Density-matrix bounds for 2-azabutadiene (H₂CCHNCH₂) as it twists about C2–N, (6e, 5o)

The model geometry is C1, with these bond lengths in Å: C1–C2 1.33; C2–N 1.37; C3–N 1.25; C1–H1 1.07; C1–H2 1.08; C2–H3 1.08; C3–H4 1.08; C3–H5 1.09. Angles: N–C2–C1 125°, C3–N–C2 124°, H3–C2–C1 122°, H1–C1–C2 122°, H2–C1–C2 121°, H4–C3–N 118°, H5–C3–N 124°. Dihedrals: C3–N–C2–C1 52°, N–C2–C1–H1 172°, H2–C1–C2–N −4°, H4–C3–N–C2 −176°, H5–C3–N–C2 5°, H3–C2–C1–H1 0°. From there the two halves turn rigidly about C2–N, until the dihedral C1–C2–N–C3 is θ = 0°, 30°, 60°, 90°, 120°, 150° and 180°. At each point H is the Coulomb Hamiltonian of 6 electrons in the 5 natural orbitals of a singlet CASSCF/6-31G solution, with 12 inner orbitals kept full. This finite model is defined by its integrals in double precision, and its lower bounds say nothing about the continuum.

Orbitals at 60° (main atomic weights):
1: on N; N 2p 47%, N 2s 33%
2: π(C1–C2, C3–N); N 2p 29%, C2 2p 28%, C1 2p 25%
3: π(C1–C2, C3–N); C3 2p 30%, C1 2p 28%, N 2p 25%
4: π*(C1–C2, C3–N); C3 2p 36%, N 2p 25%, C1 2p 23%
5: π*(C–C, C–N); C2 2p 35%, C1 2p 25%, N 2p 23%

E(θ) is H's lowest singlet eigenvalue, in millihartree (mEh) from −170.826 hartree. The correlation energy will mean its depth below the restricted Hartree–Fock solution of H that is reached from Φ, the closed-shell determinant of these orbitals with most weight in that state. How do the lower bounds hold up along this path, and do MP2 or coupled cluster fall below them?

Energy bounds are rounded outwards (lower ones down, upper ones up), and MP2, CCSD and CCSD(T) energies towards E. The bounds' gaps, and the percentages that follow, come from the printed numbers, and are rounded up where marked ≤.

⟨H⟩ is linear in the one- and two-electron density matrices (the moments), so its minimum under conditions that every state obeys is a lower bound, here certified in interval arithmetic. The minimizing moments are called the optimum. With annihilators a, occupations n = a†a and their total N, ⟨B†B⟩ ≥ 0 for any linear combination B of monomials aa (D), a†a† (Q) or a†a (G). For aaa (T1) or a†aa (T2), the three-electron terms cancel in ⟨B†B + BB†⟩ ≥ 0. The moments are spin-invariant, and obey the sum rules ⟨X(N − 6)⟩ = ⟨XS_z⟩ = 0 for X = 1 or a†a.

Full CI gives the trial state Ψ, which is numerically exact, so the gaps below are the lower bounds' own slack.
θ | natural occupations | weight of Φ | correlation energy | E ≤
0° | 2.00 1.93 1.88 0.13 0.07 | 0.90 | 68.4 | −61.150
30° | 2.00 1.93 1.89 0.12 0.07 | 0.91 | 67.5 | −65.551
60° | 2.00 1.92 1.90 0.10 0.08 | 0.91 | 67.4 | −67.742
90° | 2.00 1.91 1.91 0.09 0.09 | 0.91 | 68.5 | −65.344
120° | 2.00 1.92 1.90 0.10 0.08 | 0.91 | 68.6 | −63.806
150° | 2.00 1.93 1.88 0.12 0.07 | 0.91 | 67.8 | −66.101
180° | 2.00 1.93 1.88 0.13 0.07 | 0.90 | 67.6 | −68.843

Lower bounds, with each gap as a share of the correlation energy:
θ | DQ | DQG | DQG+T1 | DQG+T1+T2
0° | −96.7 (52%) | −63.29 (3.1%) | −61.311 (0.24%) | −61.152 (≤ 0.0030%)
30° | −102.0 (54%) | −67.443 (2.8%) | −65.748 (0.29%) | −65.553 (≤ 0.0030%)
60° | −105.6 (56%) | −68.973 (1.8%) | −67.981 (0.35%) | −67.747 (0.0074%)
90° | −99.8 (50%) | −66.073 (1.1%) | −65.596 (0.37%) | −65.351 (0.010%)
120° | −92.5 (42%) | −64.642 (1.2%) | −63.983 (0.26%) | −63.808 (≤ 0.0030%)
150° | −91.0 (37%) | −67.762 (2.4%) | −66.229 (0.19%) | −66.102 (≤ 0.0015%)
180° | −93.8 (37%) | −70.90 (3.0%) | −68.953 (0.16%) | −68.844 (≤ 0.0015%)
mean seconds | 0.04 | 0.09 | 0.1 | 0.5

Next is the DQG optimum, uncertified. An eigenvalue is the least value of a condition's mean square over B with coefficients of norm 1 (– if above −10⁻⁵).
θ | DQG gap | largest difference from Ψ's occupations | T1 eigenvalue | T2 eigenvalue | gap closed by T1
0° | 2.14 | 0.0035 | −0.0086 | −0.015 | 92%
30° | 1.892 | 0.0028 | −0.0078 | −0.013 | 90%
60° | 1.231 | 0.0027 | −0.0032 | −0.0058 | 81%
90° | 0.729 | 0.0015 | −0.0015 | −0.0021 | 65%
120° | 0.836 | 0.0022 | −0.0028 | −0.0048 | 79%
150° | 1.661 | 0.0023 | −0.0076 | −0.012 | 92%
180° | 2.057 | 0.0030 | −0.0082 | −0.013 | 95%

At 0°, where the DQG gap is largest in mEh, Ψ has the leading weights |22200⟩ 0.902, |21111⟩ 0.040, |22020⟩ 0.034 (digits are occupations of that point's natural orbitals, in order). The DQG optimum violates T2, for example on orbitals 2 [π(C–C, C–N)], 4 [π*(C1–C2, C3–N)] and 5 [π*(C–C, C–N)]. Take B₁ = a†₂↓a₄↑a₂↑ and B₂ = a†₅↓a₅↑a₄↑ (braces are anticommutators).
rounded mean of | Ψ | DQG
{B₁†, B₁} = n₂↑(1−n₂↓)n₄↑ + (1−n₂↑)n₂↓(1−n₄↑) = n₂↓ − n₂↑n₂↓ + n₂↑n₄↑ − n₂↓n₄↑ | 0.014 | 0.003
{B₂†, B₂} = n₄↑n₅↑(1−n₅↓) + (1−n₄↑)(1−n₅↑)n₅↓ | 0.002 | 0.000
{B₁†, B₂} = −[n₄↑ + (1−n₄↑)]a†₂↑a†₅↓a₅↑a₂↓ = −a†₂↑a†₅↓a₅↑a₂↓ | −0.005 | −0.008
In the last column B₂ has a mean square of about zero, which by Cauchy–Schwarz leaves no room for such a cross term. For B = B₁ + B₂, ⟨B†B + BB†⟩ = 0.003 + 0.000 − 2×0.008 = −0.013, against 0.006 in Ψ. Alone, this 2×2 block gives E ≥ −62.443, closing 40% of the gap.

That optimum also violates T1, for example on orbitals 2 [π(C–C, C–N)], 3 [π(C1–C2, C3–N)] and 5 [π*(C–C, C–N)]. Take B₁ = a₅↑a₃↑a₂↓ and B₂ = a₅↓a₃↑a₂↑.
rounded mean of | Ψ | DQG
{B₁†, B₁} = n₂↓n₃↑n₅↑ + (1−n₂↓)(1−n₃↑)(1−n₅↑) = 1 − n₂↓ − n₃↑ − n₅↑ + n₂↓n₃↑ + n₂↓n₅↑ + n₃↑n₅↑ | 0.014 | 0.003
{B₂†, B₂} = n₂↑n₃↑n₅↓ + (1−n₂↑)(1−n₃↑)(1−n₅↓) | 0.002 | 0.000
{B₁†, B₂} = [n₃↑ + (1−n₃↑)]a†₂↓a†₅↑a₅↓a₂↑ = a†₂↓a†₅↑a₅↓a₂↑ | 0.005 | 0.008
In the last column B₂ has a mean square of about zero, which by Cauchy–Schwarz leaves no room for such a cross term. For B = B₁ − B₂, ⟨B†B + BB†⟩ = 0.003 + 0.000 − 2×0.008 = −0.013, against 0.006 in Ψ. Alone, this 2×2 block gives E ≥ −62.643, closing 30% of the gap.

At 60°, Ψ has the leading weights |22200⟩ 0.911, |21111⟩ 0.039, |22020⟩ 0.017. The DQG optimum violates T2, for example on orbitals 2, 3 [π(C1–C2, C3–N)] and 4 [π*(C1–C2, C3–N)]. Take B₁ = a†₄↓a₄↑a₂↑ and B₂ = a†₃↓a₃↑a₂↑.
rounded mean of | Ψ | DQG
{B₁†, B₁} = n₂↑n₄↑(1−n₄↓) + (1−n₂↑)(1−n₄↑)n₄↓ = n₄↓ + n₂↑n₄↑ − n₂↑n₄↓ − n₄↑n₄↓ | 0.0166 | 0.0108
{B₂†, B₂} = n₂↑n₃↑(1−n₃↓) + (1−n₂↑)(1−n₃↑)n₃↓ | 0.0006 | 0.0002
{B₁†, B₂} = [n₂↑ + (1−n₂↑)]a†₃↓a†₄↑a₄↓a₃↑ = a†₃↓a†₄↑a₄↓a₃↑ | 0.0030 | 0.0050
In the last column the cross term's size exceeds the Cauchy–Schwarz limit √(0.0108×0.0002) = 0.0015. For B = B₁ − 2B₂, ⟨B†B + BB†⟩ = 0.0108 + 4×0.0002 − 4×0.0050 = −0.0084, against 0.0070 in Ψ. Alone, this 2×2 block gives E ≥ −68.932, closing 3.3% of the gap.

That optimum also violates T1, for example on orbitals 3 [π(C1–C2, C3–N)], 4 [π*(C1–C2, C3–N)] and 5 [π*(C–C, C–N)]. Take B₁ = a₅↑a₄↓a₃↑ and B₂ = a₅↑a₄↑a₃↓.
rounded mean of | Ψ | DQG
{B₁†, B₁} = n₃↑n₄↓n₅↑ + (1−n₃↑)(1−n₄↓)(1−n₅↑) = 1 − n₃↑ − n₄↓ − n₅↑ + n₃↑n₄↓ + n₃↑n₅↑ + n₄↓n₅↑ | 0.0166 | 0.0114
{B₂†, B₂} = n₃↓n₄↑n₅↑ + (1−n₃↓)(1−n₄↑)(1−n₅↑) | 0.0007 | 0.0009
{B₁†, B₂} = [n₅↑ + (1−n₅↑)]a†₃↑a†₄↓a₄↑a₃↓ = a†₃↑a†₄↓a₄↑a₃↓ | 0.0030 | 0.0050
In the last column the cross term's size exceeds the Cauchy–Schwarz limit √(0.0114×0.0009) = 0.0032. For B = B₁ − 2B₂, ⟨B†B + BB†⟩ = 0.0114 + 4×0.0009 − 4×0.0050 = −0.0050, against 0.0074 in Ψ. Alone, this 2×2 block gives E ≥ −68.961, closing 1.0% of the gap.

At 180°, Ψ has the leading weights |22200⟩ 0.903, |21111⟩ 0.039, |22020⟩ 0.035. The DQG optimum violates T2, for example on orbitals 2 [π(C–C, C–N)], 4 [π*(C1–C2, C3–N)] and 5 [π*(C–C, C–N)]. Take B₁ = a†₂↓a₄↑a₂↑ and B₂ = a†₅↓a₅↑a₄↑.
rounded mean of | Ψ | DQG
{B₁†, B₁} = n₂↑(1−n₂↓)n₄↑ + (1−n₂↑)n₂↓(1−n₄↑) = n₂↓ − n₂↑n₂↓ + n₂↑n₄↑ − n₂↓n₄↑ | 0.014 | 0.003
{B₂†, B₂} = n₄↑n₅↑(1−n₅↓) + (1−n₄↑)(1−n₅↑)n₅↓ | 0.001 | 0.000
{B₁†, B₂} = −[n₄↑ + (1−n₄↑)]a†₂↑a†₅↓a₅↑a₂↓ = −a†₂↑a†₅↓a₅↑a₂↓ | −0.004 | −0.007
For B = B₁ + B₂, the last column gives ⟨B†B + BB†⟩ = 0.003 + 0.000 − 2×0.007 = −0.011, against 0.007 in Ψ. Alone, this 2×2 block, the better of two tried, gives E ≥ −70.313, closing 29% of the gap.

MP2, CCSD (iterated from the CISD amplitudes) and CCSD(T) are floating-point values for the same H, on the restricted Hartree–Fock solution that Φ relaxes to. A value below a lower bound is marked with the first rung that shows it. Unmarked values lie above E.
θ | HOMO–LUMO gap (hartree) | MP2 | CCSD | CCSD(T)
0° | 0.49 | −29.7 | −61.006 | −61.132
30° | 0.51 | −35.0 | −65.35 | −65.483
60° | 0.55 | −37.9 | −67.52 | −67.647
90° | 0.58 | −35.1 | −65.249 | −65.303
120° | 0.55 | −32.9 | −63.651 | −63.743
150° | 0.51 | −34.9 | −65.923 | −66.054
180° | 0.50 | −37.5 | −68.742 | −68.854 < DQG+T1+T2
CCSD(T) is below this H's exact energy at 180°, by at least −68.844 − (−68.854) = 0.01 mEh (0.015% of the correlation energy).

One point's lower bound and another's upper bound enclose E(0°) − E(180°), which the trial energies put at 7.693.
conditions | at least | at most | width over that
DQG | −63.29 − (−68.843) = 5.553 | −61.150 − (−70.90) = 9.75 | 55%
DQG+T1 | −61.311 − (−68.843) = 7.532 | −61.150 − (−68.953) = 7.803 | 3.5%
DQG+T1+T2 | −61.152 − (−68.843) = 7.691 | −61.150 − (−68.844) = 7.694 | 0.039%
DQG+T1 proves that 180° is the lowest of these points in this orbital space, whereas DQG cannot rule out 60°.